Sturmian bounds for He₂H₈¹¹⁺ as a staggered square dumbbell

Nucleus 1 (charge 2) is at (0,0,0.6); nucleus 2 (charge 2) is at (0,0,−0.6); nuclei 3–6 (charge 1) are at height z = 1.2, 0.7 from the z axis, at azimuths 0°, 90°, 180° and 270°; nuclei 7–10 (charge 1) are at height z = −1.2, 0.7 from the z axis, at azimuths 45°, 135°, 225° and 315°. They are held fixed. An electron in ℝ³, at distances r₁, …, r₁₀ from them, has H = −½Δ − 2/r₁ − 2/r₂ − 1/r₃ − … − 1/r₁₀ in atomic units. We enclose its ground energy E.

Bounds are rounded outwards (lower ones down, upper ones up), and the ratios Mv/v up for E's lower bound and down for its upper one. Gaps and percentages of −E come from the printed bounds.

The point group D₄d makes the sites within {1,2} and {3–10} equivalent. The table gives the distances Rᵢⱼ, the potential of the other charges Zⱼ, and ⟨H⟩ (rounded up) in each nucleus's own 1s orbital. Distances, overlaps and matrices are shown rounded, but used unrounded.
site | to 1,2 | to 3–10 | Σ Zⱼ/Rᵢⱼ | 1s energy
1 | 1.2 | 0.922 (×4), 1.93 (×4) | 8.08 | −9.71
3 | 0.922, 1.93 | 0.990 (×2), 1.4, 2.46 (×2), 2.73 (×2) | 7.49 | −6.57
Site 1 gives E ≤ −9.71, and merging all 12 units of charge gives E ≥ −72.

In the inner product of −½Δ + k²/2, k/rᵢ = Σₙ Pᵢₙ/n, where Pᵢₙ projects on the n² Sturmians of shell n about site i (hydrogen orbitals, all with exponent k). So H ≥ −k²/2 exactly when K = Σ ZᵢPᵢₙ/n is at most k (Birman–Schwinger). Past shell N, replacing 1/n by 1/(N+1) raises K and gives a lower bound on E, while replacing it by 0 gives an upper bound. As Σₙ Pᵢₙ = 1, either leaves a finite matrix.

For N = 1, K ≤ 6 + ½Σ ZᵢPᵢ₁, and that sum's nonzero eigenvalues are those of Mᵢⱼ = S(Rᵢⱼ)Zⱼ, with the overlap S(R) = (1+kR)e^(−kR). For a positive v, the top one lies between the least and greatest (Mv)ᵢ/vᵢ (Collatz–Wielandt). At k = 7.1, S(0.922) = 0.011, S(0.990) = 0.0071, S(1.2) = 0.0019, S(1.4) = 0.00053 and the rest are under 0.0005. Here are M, with its columns summed over equivalent sites, and a v:
M | 1,2 | 3–10 | v | Mv/v
1 | 2.004 | 0.043 | 1 | 2.048
3 | 0.022 | 1.015 | 1 | 1.037
So K ≤ 6 + 2.048/2 ≤ 7.1, and E ≥ −25.205.
For the upper bound, K ≥ Σ ZᵢPᵢ₁. At k = 2.8, S(0.922) = 0.271, S(0.990) = 0.236, S(1.2) = 0.151, S(1.4) = 0.098, S(1.93) = 0.029, S(2.46) = 0.0081 and S(2.73) = 0.0042. Here are M, with its columns summed over equivalent sites, and a v:
M | 1,2 | 3–10 | v | Mv/v
1 | 2.303 | 1.199 | 7 | 2.816
3 | 0.599 | 1.594 | 3 | 2.992
So K reaches 2.816 ≥ 2.8, and E ≤ −3.92.

More shells, with k tuned, give these bounds in interval arithmetic. Only functions invariant under D₄d are needed, as the ground state is positive.
N | functions | tail 12/(N+1) | lower | upper | gap/(−E) | time
1 | 2 | 6 | −24.6 | −4.0 | 202% | 30 ms
2 | 7 | 4 | −14.6 | −6.0 | 84% | 30 ms
3 | 16 | 3 | −11.7 | −7.7 | 39% | 20 ms
4 | 30 | 12/5 | −10.8 | −8.8 | 20% | 20 ms
6 | 80 | 12/7 | −10.32 | −9.90 | 4.1% | 40 ms
8 | 166 | 4/3 | −10.26 | −10.13 | 1.3% | 80 ms
12 | 488 | 12/13 | −10.227 | −10.198 | 0.28% | 0.4 s
16 | 1076 | 12/17 | −10.221 | −10.207 | 0.14% | 2.3 s
19 | 1740 | 3/5 | −10.2190 | −10.2105 | 0.083% | 5.5 s
From N = 12 to 19 the gap falls like N^−2.7. The upper bound passes site 1's −9.71 by N = 6. An uncertified Ritz calculation in 484 Gaussians gives −10.2157.

A cut only misprices the weight beyond it. Here, uncertified, are the N = 19 trial state's weights ⟨Pᵢₙ⟩ in percent, the Gaussians' ⟨1/rᵢ⟩ = −∂E/∂Zᵢ, and the same derivative of the N = 2 lower bound.
site | n=1 | 2 | 3 | 4 | 5 | n>5 | ⟨1/rᵢ⟩ | at N=2
1 | 33.7 | 23.2 | 15.5 | 15.4 | 8.0 | 4.2 | 1.58 | 3.33
3 | 2.5 | 11.5 | 23.8 | 22.2 | 13.7 | 26.3 | 0.790 | 1.71
So ⟨−½Δ⟩ ≈ −10.22 + 4×1.58 + 8×0.790 ≈ 2.4. Cutting only some sites from 12 shells to 2 drops the lower bound from −10.23 to −13.20 for {3–10} (29% of −E) and −10.66 for {1,2} (4.2%).

Multiplying every length by t, at N = 12, with the nuclear repulsion U ≥ 46.09/t:
t | E | gap/(−E) | E + U at least
0.25 | [−27.4148, −27.4081] | 0.024% | 156
0.5 | [−17.147, −17.134] | 0.076% | 75.0
0.75 | [−12.714, −12.694] | 0.16% | 48.7
1 | [−10.227, −10.198] | 0.28% | 35.8
1.25 | [−8.639, −8.595] | 0.51% | 28.2
1.5 | [−7.544, −7.480] | 0.86% | 23.1
2 | [−6.16, −6.03] | 2.2% | 16.8
E rises with t (Lieb–Simon), so each row's lower bound holds out to the next, starting from −72 at t = 0. That keeps E + U above He⁺'s −2 for all t ≤ 2.